Ising network of five spins with a uniform cavity mode

With Pauli matrices X, Y, Z, and no cut-off on the quanta, whose energy is the unit,
H = h + a†a + gV(a + a†), g = 0.4,
h = X₁ + X₂ + X₃ + X₄ + X₅ + Z₁Z₂ + Z₁Z₅ + Z₂Z₃ + Z₂Z₄ + Z₂Z₅ + Z₃Z₄ + Z₃Z₅ + Z₄Z₅,
V = Z₁ + Z₂ + Z₃ + Z₄ + Z₅.
Enclose the lowest energy E.

Bounds are rounded outwards (lower ones down, upper ones up). Gaps come from the printed numbers.

h has the lowest level −6.1802. With |A|² = A†A, dropping |a + gV|² leaves h − 0.16V² ≥ −6.560, where
V² = 5 + 2(Z₁Z₂ + Z₁Z₃ + Z₁Z₄ + Z₁Z₅ + Z₂Z₃ + Z₂Z₄ + Z₂Z₅ + Z₃Z₄ + Z₃Z₅ + Z₄Z₅).
The bound ignores the commutators
C = [h, V] = −2i(Y₁ + Y₂ + Y₃ + Y₄ + Y₅),
D = [V, C] = −4(X₁ + X₂ + X₃ + X₄ + X₅),
C†C = 20 + 8(Y₁Y₂ + Y₁Y₃ + Y₁Y₄ + Y₁Y₅ + Y₂Y₃ + Y₂Y₄ + Y₂Y₅ + Y₃Y₄ + Y₃Y₅ + Y₄Y₅).

Eigenstates have ⟨[H, Va]⟩ = ⟨(C − V)a − gV²⟩ = 0. Adding cg times this and its adjoint turns the square into |a + g(1 − c)V − gcC|², and leaves h − g²[(1 + c²)V² − c(1 − c)D + c²C†C]. Its lowest level, a lower bound on E for any c, is at least −6.443 at c = 0.05, −6.368 at 0.1, −6.338 at 0.15, −6.352 at 0.2 and −6.413 at 0.25 (near the best of eleven values tried, 20 ms in all). For c = 0.15 the operator is
h − 0.1636V² + 0.0204D − 0.0036C†C = −0.89 + 0.9184(X₁ + X₂ + X₃ + X₄ + X₅) − 0.0288(Y₁Y₂ + Y₁Y₃ + Y₁Y₄ + Y₁Y₅ + Y₂Y₃ + Y₂Y₄ + Y₂Y₅ + Y₃Y₄ + Y₃Y₅ + Y₄Y₅) + 0.6728(Z₁Z₂ + Z₁Z₅ + Z₂Z₃ + Z₂Z₄ + Z₂Z₅ + Z₃Z₄ + Z₃Z₅ + Z₄Z₅) − 0.3272(Z₁Z₃ + Z₁Z₄).

The adiabatic bound works with the coordinate q = (a + a†)/2 instead. The zero-point energy of an oscillator of frequency κ gives a†a ≥ (1 − κ²)q² − (1 − κ)/2, and what is left can be minimized at each q. The lowest level of h + 0.8qV is concave in q, so it lies above its chords, and its slope is at most 4 in size. At q = 0, ±0.4, …, ±2.4 it is at least −6.181, −6.263, −6.485, −6.814, −7.234, −7.743, −8.342. With κ = 0.65 the worst piece is −6.181 − 0.205q + 0.5775q² − 0.175, at q ≈ 0.177, so E ≥ −6.375. A finer and wider grid gives −6.330 at κ = 0.75, and a coherent state at q = 0 gives E ≤ −6.180.

Ritz gives −6.261 with 1 quantum, −6.2717 with 2 and −6.273362 with 4. From below, E ≥ x if every 32×32 pivot Fₙ = h + n − x − (n + 1)g²VFₙ₊₁⁻¹V is positive, where a completed square shows Fₙ ≥ n/2 for large n. With that and Ritz at 26 quanta, E is in [−6.2733849, −6.2733848] (70 ms). Relative to the shift from h's level (≈ 0.0932) the gaps are 308% (square), 69% (commutator) and 61% (adiabatic).

uncertified means | h | V² | D | C†C
lowest level at c = 0 | −6.13 | 2.67 | 17.30 | 31.53
at c = 0.15 | −6.16 | 2.45 | 16.77 | 33.04
Ritz state, with ⟨a†a⟩ ≈ 0.044 | −6.10 | 2.31 | 16.31 | 35.35

As g varies, with the lower bounds on the left:
g | square | commutator (c) | adiabatic (κ) | E | coherent state
0.1 | −6.202 | −6.190 (0.15) | −6.191 (0.98) | [−6.186, −6.185] | −6.180
0.2 | −6.268 | −6.217 (0.15) | −6.216 (0.93) | [−6.202, −6.201] | −6.180
0.3 | −6.383 | −6.264 (0.15) | −6.259 (0.85) | [−6.230, −6.229] | −6.180
0.4 | −6.560 | −6.338 (0.15) | −6.330 (0.75) | [−6.274, −6.273] | −6.180
0.6 | −7.219 | −6.622 (0.2) | −6.579 (0.35) | [−6.452, −6.451] | −6.200
0.8 | −9.628 | −9.156 (0.1) | −9.331 (0) | [−8.900, −8.899] | −8.829